Where Temple's bound loses for ¹A₁′, ³E′ and ¹E′ in two electrons on three charges 5/4 (equilateral triangle, R = 1.25 bohr)

Two electrons move in the continuum around fixed point charges: X(1), X(2) and X(3) form an equilateral triangle of side R, where R = 1.25. In atomic units Ĥ = h₁ + h₂ + 1/r₁₂, with h = −∇²/2 − (5/4)/r_X(1) − (5/4)/r_X(2) − (5/4)/r_X(3). Energies omit the Coulomb energy among the centres, 3·(25/16)/1.25 = 3.75. The point group is D3h, with X(1) at (0.72, 0, 0), X(2) at (−0.36, 0.63, 0) and X(3) at (−0.36, −0.63, 0). In each of the sectors ¹A₁′ (totally symmetric), ³E′ (transforming like x) and ¹E′, the levels are E₀ ≤ E₁ ≤ …, with each multiplet counted once. How is a trial function's residual spread over kinetic energy, and what does weighting it gain?

Bounds are rounded outwards (lower ones and ρ down, upper ones up), and gaps and percentages come from the printed numbers. Gaps, w and w·m are rounded up, and shares of ‖r‖² down.

Certified lower bounds on the levels of h include −3.1139 (1a₁′), −1.7909 (1e′), −1.1297 (2a₁′), −0.8320 (2e′), −0.7588 (3e′) and −0.7537 (3a₁′). Their sums bound the levels of Ĥ, as the repulsion is positive. Bazley's projection, 1/r₁₂ ≥ (Q r₁₂ Q)⁻¹ with Q spanned by the pairs of 39 orbitals, restores part of it:

sector | some low configurations without repulsion | Bazley's E₀ ≥ | Bazley's E₁ ≥
¹A₁′ | (1a₁′)² −6.2278, 1a₁′ 2a₁′ −4.2436, 1a₁′ 3a₁′ −3.8676 | −5.3407 | −3.7962
³E′ | 1a₁′ 1e′ −4.9048, 1a₁′ 2e′ −3.9459, 1a₁′ 3e′ −3.8727 | −4.3203 | −3.5919
¹E′ | 1a₁′ 1e′ −4.9048, 1a₁′ 2e′ −3.9459, 1a₁′ 3e′ −3.8727 | −4.1244 | −3.5781

For a normalized ψ of K symmetrized correlated Gaussians, λ = ⟨Ĥ⟩ is an upper bound and r = (Ĥ − λ)ψ is the residual. If λ < ρ ≤ E₁, then (Ĥ − E₀)(Ĥ − ρ) ≥ 0, which gives Temple's E₀ ≥ λ − ‖r‖²/(ρ − λ). Even with half its kinetic energy, h is certified to stay above −4.1. So with T the electrons' kinetic energy and any s > 0, Ĥ + c ≥ (T + s)/2 for c = 8.2 + s/2. Dividing the product by Ĥ + c discounts the residual's short wavelengths, and gives the weighted bound E₀ ≥ λ − μ(ρ + c)/(ρ − λ) for a certified μ ≥ 2⟨r|(T + s)⁻¹|r⟩. Both norms are rounded up far enough to cover the rounding of λ.

Both norms come from m(t) = ⟨r|exp(−tT)|r⟩, in which kinetic energies above about 1/t are damped: ‖r‖² = m(0), and μ must be at least 2∫exp(−st)m(t)dt over t > 0. That integrand is convex, so trapezoids overestimate it, and any μ ≥ Σ w·m will do. The weight w is exp(−st) times the lengths of the intervals beside t, with 2/s for the unbounded one. Each sector's first table has m for several bases, and that sum for the largest, all rounded up. Its second compares some smaller bases' gaps with their error, estimated by the height δ of their λ above the best one.

¹A₁′ has ρ = −3.797, s = 2 and c = 9.2:

t | m, K = 8 | m, K = 32 | m, K = 128 | w | w·m
0 | 0.875 | 0.109 | 0.0221 | 1.00×10⁻⁶ | 2.21×10⁻⁸
1×10⁻⁶ | not computed | not computed | 0.00344 | 5.00×10⁻⁶ | 1.72×10⁻⁸
5×10⁻⁶ | not computed | not computed | 0.000980 | 1.90×10⁻⁵ | 1.87×10⁻⁸
2×10⁻⁵ | not computed | 0.0222 | 0.000333 | 9.50×10⁻⁵ | 3.17×10⁻⁸
0.0001 | not computed | 0.00871 | 9.93×10⁻⁵ | 0.000480 | 4.77×10⁻⁸
0.0005 | 0.330 | 0.00316 | 3.26×10⁻⁵ | 0.00190 | 6.20×10⁻⁸
0.002 | 0.117 | 0.00115 | 1.18×10⁻⁵ | 0.00947 | 1.12×10⁻⁷
0.01 | 0.0259 | 0.000333 | 2.82×10⁻⁶ | 0.0471 | 1.33×10⁻⁷
0.05 | 0.00687 | 6.56×10⁻⁵ | 4.67×10⁻⁷ | 0.172 | 8.04×10⁻⁸
0.2 | 0.00146 | 1.09×10⁻⁵ | 7.18×10⁻⁸ | 0.637 | 4.58×10⁻⁸
1 | 0.000131 | 1.22×10⁻⁶ | 5.50×10⁻⁹ | 0.244 | 1.35×10⁻⁹

The sum is at most 5.72×10⁻⁷. With μ = 5.72×10⁻⁷ and λ = −5.30399155 the gap is 5.72×10⁻⁷·5.403/1.50699155 ≤ 0.00000206, against Temple's 0.0221/1.50699155 ≤ 0.0147. So E₀ ∈ [−5.30399361, −5.30399155].

K | λ | δ | ‖r‖² | μ | Temple gap/δ | weighted gap/δ
2 | −5.267 | 0.0370 | 2.31 | 0.0857 | 42 | 8.5
4 | −5.2933 | 0.0107 | 1.42 | 0.0246 | 89 | 8.3
8 | −5.3018 | 0.00219 | 0.875 | 0.00556 | 266 | 9.1
16 | −5.30369 | 0.000302 | 0.313 | 0.000722 | 688 | 8.6
32 | −5.303969 | 2.26×10⁻⁵ | 0.109 | 5.96×10⁻⁵ | 3200 | 9.5

³E′ has ρ = −3.592, s = 2 and c = 9.2:

t | m, K = 8 | m, K = 32 | m, K = 128 | w | w·m
0 | 0.756 | 0.231 | 0.0447 | 2.00×10⁻⁵ | 8.94×10⁻⁷
2×10⁻⁵ | not computed | not computed | 0.00298 | 0.000100 | 2.98×10⁻⁷
0.0001 | not computed | 0.0538 | 0.000739 | 0.000480 | 3.55×10⁻⁷
0.0005 | not computed | 0.0161 | 0.000255 | 0.00190 | 4.85×10⁻⁷
0.002 | 0.163 | 0.00691 | 0.000103 | 0.00947 | 9.76×10⁻⁷
0.01 | 0.0653 | 0.00238 | 3.44×10⁻⁵ | 0.0471 | 1.63×10⁻⁶
0.05 | 0.0165 | 0.000600 | 7.96×10⁻⁶ | 0.172 | 1.37×10⁻⁶
0.2 | 0.00281 | 9.07×10⁻⁵ | 1.23×10⁻⁶ | 0.637 | 7.84×10⁻⁷
1 | 0.000174 | 5.53×10⁻⁶ | 6.03×10⁻⁸ | 0.244 | 1.48×10⁻⁸

The sum is at most 6.81×10⁻⁶. With μ = 6.81×10⁻⁶ and λ = −4.3118428 the gap is 6.81×10⁻⁶·5.608/0.7198428 ≤ 0.0000531, against Temple's 0.0447/0.7198428 ≤ 0.0621. So E₀ ∈ [−4.3118959, −4.3118428].

K | λ | δ | ‖r‖² | μ | Temple gap/δ | weighted gap/δ
2 | −4.248 | 0.0638 | 2.13 | 0.116 | 51 | 16
4 | −4.288 | 0.0238 | 1.41 | 0.0432 | 85 | 15
8 | −4.3069 | 0.00494 | 0.756 | 0.0109 | 214 | 17
16 | −4.3105 | 0.00134 | 0.462 | 0.00277 | 480 | 16
32 | −4.31167 | 0.000173 | 0.231 | 0.000420 | 1855 | 19

¹E′ has ρ = −3.579, s = 2 and c = 9.2:

t | m, K = 8 | m, K = 32 | m, K = 128 | w | w·m
0 | 1.12 | 0.271 | 0.0420 | 2.00×10⁻⁵ | 8.40×10⁻⁷
2×10⁻⁵ | not computed | not computed | 0.00320 | 0.000100 | 3.20×10⁻⁷
0.0001 | not computed | 0.0985 | 0.00119 | 0.000480 | 5.72×10⁻⁷
0.0005 | not computed | 0.0379 | 0.000469 | 0.00190 | 8.92×10⁻⁷
0.002 | 0.405 | 0.0136 | 0.000223 | 0.00947 | 2.12×10⁻⁶
0.01 | 0.121 | 0.00427 | 8.36×10⁻⁵ | 0.0471 | 3.94×10⁻⁶
0.05 | 0.0303 | 0.00104 | 2.04×10⁻⁵ | 0.172 | 3.51×10⁻⁶
0.2 | 0.00673 | 0.000164 | 3.28×10⁻⁶ | 0.637 | 2.09×10⁻⁶
1 | 0.000437 | 1.09×10⁻⁵ | 3.30×10⁻⁷ | 0.244 | 8.06×10⁻⁸

The sum is at most 1.44×10⁻⁵. With μ = 1.44×10⁻⁵ and λ = −4.090348 the gap is 1.44×10⁻⁵·5.621/0.511348 ≤ 0.000159, against Temple's 0.0420/0.511348 ≤ 0.0822. So E₀ ∈ [−4.090507, −4.090348].

K | λ | δ | ‖r‖² | μ | Temple gap/δ | weighted gap/δ
1 | −3.891 | 0.199 | 2.25 | 0.292 | 36 | 26
2 | −3.991 | 0.0993 | 2.11 | 0.172 | 52 | 24
4 | −4.052 | 0.0383 | 1.83 | 0.0780 | 101 | 24
8 | −4.079 | 0.0113 | 1.12 | 0.0216 | 198 | 21
16 | −4.0883 | 0.00205 | 0.646 | 0.00445 | 619 | 24

At most 2.72 m(t) of ‖r‖² can lie at kinetic energies T < 1/t, so the rest lies higher. That share is shown for the largest basis, using a lower bound on its ‖r‖². The table also gives the factors by which the error and the two norms fall as K grows, and the enclosure's width relative to the ionization energy (the ion's ground energy, from a separate trial function, less this level's upper bound: −3.113 + 5.303 = 2.190 for ¹A₁′, −3.113 + 4.311 = 1.198 for ³E′, −3.113 + 4.090 = 0.977 for ¹E′).

sector | share of ‖r‖² | K | δ falls by | μ by | ‖r‖² by | width | seconds for the largest basis
¹A₁′ | 1 − 2.72·0.000980/0.0220 ≥ 87% at T > 200000 | 8 → 32 | 97 | 93 | 8.0 | 0.000094% | 49
³E′ | 1 − 2.72·0.00298/0.0443 ≥ 81% at T > 50000 | 8 → 32 | 29 | 26 | 3.3 | 0.0044% | 52
¹E′ | 1 − 2.72·0.00320/0.0418 ≥ 79% at T > 50000 | 4 → 16 | 19 | 18 | 2.8 | 0.016% | 52